Blume–Capel model on the diamond lattice, with J₁, J₃ and D

The infinite diamond lattice has sites (0,0,0), (1,1,1), repeated with periods (2,2,0), (2,0,2) and (0,2,2), with metric R² = x² + y² + z². Each site has a spin S = 0 or ±1, and H = Σ J SᵢSⱼ + Σ D Sᵢ², counting each pair once, with couplings labelled by symmetry class.

class | R² | example | pairs per site
1 | 3 | (0,0,0) to (1,1,1) | 2
3 | 11 | (0,0,0) to (−3,1,1) | 6

Bound the ground-state energy per site, E₀, for (J₁, J₃, D) = (−2, 1, 2) and (3, −1, −1).

With spatial averages Q = ⟨S²⟩ and C = ⟨SᵢSⱼ⟩, the energy per site is E = 2J₁C₁ + 6J₃C₃ + DQ. An inequality that holds in every state of a small cluster can be averaged over all the cluster's symmetry images. That makes it a linear constraint on these moments in any configuration, periodic or not. Below, a, b, c, … are the values on a cluster's sites, in order, and brackets give the classes of their pairs. Each step adds a constraint that the last optimum violates, and minimizes E again. The steps were picked from a wider search, with the final certificate known.

For (−2, 1, 2), E = 2Q − 4C₁ + 6C₃. Term by term, E ≥ −10 at the moments (Q, C₁, C₃) = (0, 1, −1).
On the pair a (0,0,0), b (1,1,1) [in class 1], the integer N = b−a has ⟨N⟩ = 0 and ⟨N²⟩ = 2Q − 2C₁, so N(N−1) ≥ 0 gives L₁ = Q − C₁ ≥ 0. It was −1 at the last optimum; now linear programming gives E ≥ −8 at (1, 1, −1).
On the tetrahedron a (2,−2,0), b (0,0,0), c (1,1,1), d (2,0,2) [bc, cd in class 1; ab, ad, bd in a further class 2, with R² = 8; ac in 3], N = a−2b+3c−2d has ⟨N⟩ = 0 and ⟨N²⟩ = 18Q − 24C₁ + 6C₃, so N(N−1) ≥ 0 gives L₂ = 3Q − 4C₁ + C₃ ≥ 0. It was −2; now E ≥ −6 at (1, 1/2, −1).
On the tetrahedron a (3,1,−1), b (2,−2,0), c (0,0,0), d (1,1,1) [cd in 1; ab, ac, bd in 3], ab + ac + bd − cd ≥ −2 in all 3⁴ states, so L₃ = 2 − C₁ + 3C₃ ≥ 0. It was −3/2; now E ≥ −40/11 at (0, −2/11, −8/11).
On (0,0,0), (−3,1,1) [in class 3], a² + b² + 2ab ≥ 0 in all 3² states, so L₄ = Q + C₃ ≥ 0. It was −8/11; now E ≥ −24/7 at (4/7, 2/7, −4/7).
On the tetrahedron a (0,0,0), b (2,2,0), c (3,−1,1), d (1,1,1), add these lines, whose means follow the arrows:
  3d² + 2(a² + b²) + c² → 8Q
  −5(ad + bd) → −10C₁
  3(ac + bc) → 6C₃
  4ab − 4cd → 0, in class 2
Over 3⁴ states the least sum is 0, so L₅ = 4Q − 5C₁ + 3C₃ ≥ 0. It was −6/7; now E ≥ −3 at (5/8, 1/8, −5/8).
The certificate is E + 3 = (3/2)L₃ + (1/2)L₅, in which no term is negative. From above, a search of periodic cells suggests S = −1 where x + y − z ≡ 0, 1 mod 8; otherwise S = +1 (4-site cell). Per cell SᵢSⱼ sums to 4 over 8 and −12 over 24 pairs, and the moments are (1, 1/2, −1/2), so E₀ = −3.
Relative to the ordering energy (a uniformly random configuration’s energy minus this one’s), 4/3 + 3 = 13/3, the gap went 162%, 115%, 69%, 15%, 9.9%, 0, and dropping one constraint reopens it to 42% (L₃) or 9.9% (L₅). The simpler choice of S = −1 where x ≡ 0 mod 2; otherwise S = +1 (2-site cell) has moments (1, −1, −1), so the certificate's nonzero term is L₅ = 6, and it lies (1/2)·6 = 3 above the lower bound.

For (3, −1, −1), E = −Q + 6C₁ − 6C₃. With L₁ to L₅, E ≥ −13 at (1, −1, 1).
On the tetrahedron a (0,0,0), b (−2,2,0), c (1,1,1), d (−2,0,2) [ac in 1; ab, ad, bd in 2; bc, cd in 3], N = 2b+2d−a−3c has ⟨N⟩ = 0 and ⟨N²⟩ = 18Q + 6C₁ − 24C₃, so N(N−1) ≥ 0 gives L₆ = 3Q + C₁ − 4C₃ ≥ 0. It was −2; now E ≥ −10 at (1, −1, 1/2).
On the tetrahedron a (−1,1,−1), b (0,0,0), c (2,2,0), d (1,1,1) [ab, bd, cd in 1; ac in 3], ab − ac + bd + cd ≥ −2 in all 3⁴ states, so L₇ = 2 + 3C₁ − C₃ ≥ 0. It was −3/2; now E ≥ −83/11 at (1, −5/11, 7/11).
On the sites of L₃, −ab − ac − bd + cd ≥ −2 in all 3⁴ states, so L₈ = 2 + C₁ − 3C₃ ≥ 0. It was −4/11; now E ≥ −7 at (1, −1/2, 1/2).
The certificate is E + 7 = (3/2)L₇ + (3/2)L₈ + (1 − Q). Take S = −1 where x + y − z ≡ 0, 5 mod 8; otherwise S = +1 (4-site cell). Per cell SᵢSⱼ sums to −4 over 8 and 12 over 24 pairs, which matches the optimum, so E₀ = −7.
Relative to the ordering energy, −2/3 + 7 = 19/3, the gap went 95%, 47%, 8.6%, 0, and dropping one constraint reopens it to 32% (L₇) or 8.6% (L₈). For general couplings the multipliers are (3J₁ + 3J₃)/4 on L₇, (−J₁ − 9J₃)/4 on L₈ and −D on (1 − Q). Varying J₃ alone, the proof holds for −3 ≤ J₃ ≤ −1/3. Below −3 the structure is beaten by S = +1 everywhere, with moments (1, 1, 1). Above −1/3 it is beaten by S = −1 where x ≡ 0 mod 2; otherwise S = +1 (2-site cell), with moments (1, −1, −1).

The searches whose results were kept took 0.08 s, with candidate clusters and inequalities already listed.